A particle in a polyomino of 18 squares

· A B C ·
D E F G H
I J K L M
N O P · ·
Q R · · ·

A to R are unit squares. Bound the lowest eigenvalue λ of the continuum −∇² in the lettered region, with ψ = 0 on its walls. Then bound the probabilities of some well-occupied squares.

Bounds, including those on probabilities, are rounded outwards (lower ones down, upper ones up). Gaps and the probabilities' ranges come from the printed bounds.

Enlarging the region lowers λ, so the enclosing 5×5 box gives λ ≥ π²(1/25 + 1/25) ≥ 0.7895. Rounding it into a disc of the same area 18 also lowers it (Faber–Krahn), so λ ≥ 2.4048²π/18 ≥ 1.009. Along a wall-to-wall chord of length ℓ, the kinetic energy is at least π²/ℓ² per unit probability. Summed over the axis-parallel chords through a point, 1/ℓ² is 1/25 + 1/25 = 2/25 in E and J; 1/25 + 1/16 = 41/400 in D, F, I and K; 1/25 + 1/9 = 34/225 in A, G, L and O; 1/16 + 1/9 = 25/144 in B, N and P; 1/9 + 1/9 = 2/9 in C; 1/25 + 1/4 = 29/100 in H, M and R; and no less in Q. So λ ≥ 2π²/25 ≥ 0.7895.

The inscribed 3×3 rectangle ABCEFGJKL gives λ ≤ 2π²/9 ≤ 2.194. A better trial state mixes the normalized ground states of four rectangles, each extended by zero: u₁ on ABCEFGJKL (3×3, level 2.194), u₂ on DEFIJKNOP (3×3, level 2.194), u₃ on DEFGHIJKLM (5×2, level 2.863) and u₄ on DEIJNOQR (2×4, level 3.085). Where they overlap, (∫uᵢuⱼ, ∫∇uᵢ·∇uⱼ) is (0.370, 0.0771) for u₁u₂; (0.733, 1.10) for u₁u₃; (0.0823, −0.309) for u₁u₄; (0.593, 0.886) for u₂u₃; (0.722, 1.24) for u₂u₄; (0.273, 0.277) for u₃u₄. These are rounded to the safe side, and ψ = 10u₁ + 9u₂ + 2u₃ + 3u₄ has ∫ψ² ≥ 358.47 and ∫|∇ψ|² ≤ 577.849, so λ ≤ 1.612.

Hersch's method gives each shared edge its own number p, and adds p∫ψ² over that edge to the energy on one side and −p∫ψ² on the other, which changes nothing in total. Each square then separates into intervals with these Robin coefficients at their ends (∞ at walls), and λ is at least the lowest square's level. The table gives each interval's two coefficients and its ground state, with rounded constants and coordinates measured within the square, and adds up the exact levels, each rounded down.

square | x ends: ground state | y ends: ground state | level ≥
A | (∞, −0.25): sin(1.39x) | (−1.21, ∞): sinh(0.811(1−y)) | 1.941 − 0.658 = 1.283
B | (0.25, 0.44): cos(0.803x − 0.30) | (−0.78, ∞): sin(0.795(1−y)) | 0.644 + 0.631 = 1.275
C | (−0.44, ∞): sin(1.23(1−x)) | (−1.07, ∞): sinh(0.461(1−y)) | 1.503 − 0.213 = 1.290
D | (∞, −1.21): sinh(0.811x) | (−0.25, ∞): sin(1.39(1−y)) | −0.658 + 1.941 = 1.283
E | (1.21, −0.15): sin(0.801x + 0.58) | (−0.16, 1.21): sin(0.792(1−y) + 0.58) | 0.641 + 0.627 = 1.268
F | (0.15, 0.49): cos(0.764x − 0.19) | (0.06, 0.78): cos(0.828y − 0.072) | 0.583 + 0.685 = 1.268
G | (−0.49, 1.6): sin(0.487(1−x) + 0.30) | (0.21, 1.07): cos(1.02y − 0.20) | 0.236 + 1.031 = 1.267
H | (−1.6, ∞): sinh(1.43(1−x)) | (0.47, ∞): sin(1.82(1−y)) | −2.031 + 3.323 = 1.292
I | (∞, −0.75): sin(0.845x) | (0.36, 0.25): cos(0.760y − 0.44) | 0.713 + 0.577 = 1.290
J | (0.75, 0.07): cos(0.824x − 0.74) | (0.49, 0.16): cos(0.771y − 0.57) | 0.678 + 0.594 = 1.272
K | (−0.07, 0.9): cos(0.772x + 0.090) | (1.03, −0.06): cos(0.824y − 0.90) | 0.595 + 0.678 = 1.273
L | (−0.9, 1.05): sinh(0.871(1−x) + 1.2) | (∞, −0.21): sin(1.42y) | −0.759 + 2.028 = 1.269
M | (−1.05, ∞): sinh(0.389(1−x)) | (∞, −0.47): sin(1.20y) | −0.152 + 1.431 = 1.279
N | (∞, −0.62): sin(1.03x) | (0.96, −0.36): sin(0.460y + 0.45) | 1.057 + 0.211 = 1.268
O | (0.62, 0.5): cos(1.01x − 0.55) | (1.65, −0.49): sin(0.502y + 0.30) | 1.020 + 0.252 = 1.272
P | (−0.5, ∞): sin(1.17(1−x)) | (∞, −1.03): sinh(0.301y) | 1.358 − 0.091 = 1.267
Q | (∞, −0.58): sin(1.08x) | (∞, −0.96): sin(0.345y) | 1.159 + 0.119 = 1.278
R | (0.58, ∞): sin(1.87(1−x)) | (∞, −1.65): sinh(1.49y) | 3.501 − 2.223 = 1.278

Hence λ ≥ 1.267, set by G and P. Subdividing tightens this. Each row below uses the optimal p on its grid for the lower bound, and Rayleigh–Ritz with piecewise biquadratic functions for the upper one. Graded parts grow as 1:3:5:… from both ends.

parts per side | numbers p | functions | lower | upper | gap/upper | time
1 | 26 | 53 | 1.272 | 1.381 | 7.9% | 6 ms
2 equal | 124 | 249 | 1.317 | 1.371 | 3.9% | 20 ms
4 equal | 536 | 1073 | 1.342 | 1.367 | 1.8% | 40 ms
8 equal | 2224 | 4449 | 1.354 | 1.366 | 0.88% | 0.3 s
8 graded | 2224 | 4449 | 1.3583 | 1.3644 | 0.45% | 0.1 s
16 graded | 9056 | 18113 | 1.3624 | 1.3642 | 0.13% | 0.8 s

The certificate's 1.267 closes 73% of the gap between Faber–Krahn's 1.009 and the upper bound 1.3642.

Add a potential ±v where the ground state has probability P. As a trial state it gives λ(±v) ≤ λ ± vP, so with λ ≤ 1.3642, Hersch's lower bounds on λ(+v) and λ(−v) confine P.

place | v | λ(+v) ≥ | λ(−v) ≥ | proved range of P | best trial state
F | 0.2 | 1.3963 | 1.3240 | 16.0% to 20.1% | 18.1%
J | 0.2 | 1.3961 | 1.3242 | 15.9% to 20.0% | 18.0%
K | 0.5 | 1.4322 | 1.2815 | 13.6% to 16.6% | 15.0%
E | 0.5 | 1.4224 | 1.2912 | 11.6% to 14.6% | 13.1%